Pairing of 16 active protons in the orbits above ¹³²Sn: quasi-spin bounds

Above a frozen core, the model keeps five levels (g7/2, d5/2, d3/2, h11/2, s1/2) at ε = 0, 1, 2.4, 2.8, 3 MeV, with room for Ω = 4, 3, 2, 6, 1 time-reversed pairs. All 16 protons are paired (seniority 0). With p_j pairs in level j, and S₊ = Σ S_j₊ creating a pair in any state,
H = 2 p₂ + 4.8 p₃ + 5.6 p₄ + 6 p₅ − G S₊S₋, G = 0.3 MeV.
Bound the lowest energy E in this sector.

Bounds are rounded outwards (lower ones down, upper ones up), and the terms that go into them to the safe side. Gaps come from the printed numbers, unless stated otherwise.

The levels are quasi-spins 2, 3/2, 1, 3, 1/2, with S_j₊S_j₋ = p_j(Ω_j − p_j + 1). The Fermi sea p = (4, 3, 1, 0, 0) gives E ≤ 10.8 − 0.3·(4·1 + 3·1 + 1·2) = 8.1. The total quasi-spin is ≤ 8, so its Casimir gives S₊S₋ ≤ 8·9 = 72 and E ≥ 10.8 − 0.3·72 = −10.8. The state φ that attains 72 fills each level to 1/2, and has energy (1/2)·55.2 − 21.6 ≤ 6.00.

Schur complement. The state φ draws 8 of 16 places without replacement, so its energy variance is (8·8/15)·[282.24/16 − (55.2/16)²] ≤ 24.48. Orthogonal to φ the quasi-spin is ≤ 7, so S₊S₋ ≤ 7·8 and H ≥ 10.8 − 0.3·56 = −6. The lower root of (6 − E)(−6 − E) = 24.48 gives E ≥ −7.78.

Pair vibrations (RPA). Close the lowest two levels, with seven pairs and energy 6. Let b = S_j₋/√Ω_j above and S_j₊/√Ω_j below. Then b†b is at most the number of excitations and [b, b†] ≤ 1, so Bogoliubov's sum of squares for true bosons, if stable, still bounds H from below. Give the bosons the coupling 0.12, and bound the other 0.18 of G by the Casimir. The modes solve
4/z + 3/(z − 2) + 2/(4.8 − z) + 6/(5.6 − z) + 1/(6 − z) = 1/0.12.
At z = 3.733 the left side is at most 1.0716 + 1.7312 + 1.8745 + 3.2138 + 0.4412 < 1/0.12, so this chemical potential is stable, and the roots below that are ≤ 0.472 and 2.892. Their shifts from the closed levels give the zero-point energy, and the extra pair counts at the chemical potential, so E ≥ 6 + 3.733 − (0.472 − 0) − (2.892 − 2) − 0.18·72 ≥ −4.60.

Barta. No off-diagonal element of H is positive, so E is at least the least local energy Hψ/ψ of any ψ > 0. With the amplitude Π x_j^p_j on each placement of the 8 pairs, Hψ/ψ = Σ 2ε_j p_j − G[8 + (Σ p_j/x_j)(Σ (Ω_j − p_j) x_j)]. For x = 1, 0.921, 0.504, 0.402, 0.373, the five lowest of the 110 fillings p and the highest are
(4, 3, 1, 0, 0): 10.8 − 0.3·(8 + 9.242·3.289) ≥ −0.72
(4, 0, 0, 3, 1): 22.8 − 0.3·(8 + 14.144·4.977) ≥ −0.72
(4, 3, 0, 1, 0): 11.6 − 0.3·(8 + 9.745·3.391) ≥ −0.72
(0, 0, 1, 6, 1): 44.4 − 0.3·(8 + 19.5905·7.267) ≥ −0.71
(4, 0, 0, 4, 0): 22.4 − 0.3·(8 + 13.951·4.948) ≥ −0.71
(0, 3, 2, 3, 0): 32.4 − 0.3·(8 + 14.689·5.579) ≥ 5.41
So E ≥ −0.72.

Two-level pieces. Write H as a sum of four pieces, each with one step of the spectrum and a share of G, so that E is at least the sum of their minima. With q pairs above level k, a piece is tridiagonal in q, for two quasi-spins that Perron–Frobenius makes maximal.
k | piece | quasi-spins | q | lowest ≥
1 | 2 q − 0.078 S₊S₋ | 2, 6 | 4 to 8 | 4.304
2 | 2.8 q − 0.171 S₊S₋ | 7/2, 9/2 | 1 to 8 | −2.715
3 | 0.8 q − 0.048 S₊S₋ | 9/2, 7/2 | 0 to 7 | −1.529
4 | 0.4 q − 0.003 S₊S₋ | 15/2, 1/2 | 0 to 1 | −0.194
Piece 1 has diagonal (4.88, 6.412, 8.256, 10.412, 12.88) and off-diagonal −0.078·(√160, √252, √252, √160). Shifted by −4.304, its pivots are 0.576, 0.418, 0.284, 0.712, 7.2 > 0.
Piece 2 has diagonal (0.064, 0.812, 2.244, 4.36, 7.16, 10.644, 14.812, 19.664) and off-diagonal −0.171·(√112, √252, √360, 20, √360, √252, √112). Shifted by 2.715, its pivots are 2.78, 2.35, 1.82, 1.30, 0.846, 0.923, 9.55, 22 > 0.
Piece 4 has diagonal (−0.192, 0.208) and off-diagonal −0.003·(8). Shifted by 0.194, its pivots are 0.00200, 0.11 > 0.
Summing all four, E ≥ −0.14.

The projected BCS state (S₁₊ + 0.68 S₂₊ + 0.35 S₃₊ + 0.3 S₄₊ + 0.27 S₅₊)⁸|0⟩/8! has a squared norm of about 0.876, the t⁸ coefficient of (1 + t)⁴ (1 + 0.4624 t)³ (1 + 0.1225 t)² (1 + 0.09 t)⁶ (1 + 0.0729 t). It has ⟨p⟩ ≈ 3.34, 2.08, 0.693, 1.65, 0.233 and, from unrounded values, Σ 2ε_j⟨p_j⟩ ≤ 18.1475 and ⟨S₊S₋⟩ ≥ 56.8987, so E ≤ 18.1475 − 0.3·56.8987 ≤ 1.078. Barta's least and greatest local energies Hψ/ψ for a converged ψ > 0 (110 components, 20 ms) give 1.061 ≤ E ≤ 1.062, with ⟨p⟩ ≈ 3.35, 2.09, 0.702, 1.62, 0.237. That upper bound is a gain of 7.038 MeV on the sea, of which this projected state misses 0.23%.

The column G = 0.3 gives the gap from each lower bound above to 1.062, as a share of that gain. The other two use their own gains, and retuned, unrounded bounds.
method | G = 0.075 | G = 0.3 | G = 1.2 | time
Casimir | 1569% | 169% | 26% | <1 ms
Schur | 1653% | 126% | 4.4% | <1 ms
bosons | 20% | 80% | 15% | 0.1 s
Barta | 182% | 25% | 1.3% | 30 ms
two-level pieces | 168% | 17% | 0.66% | 70 ms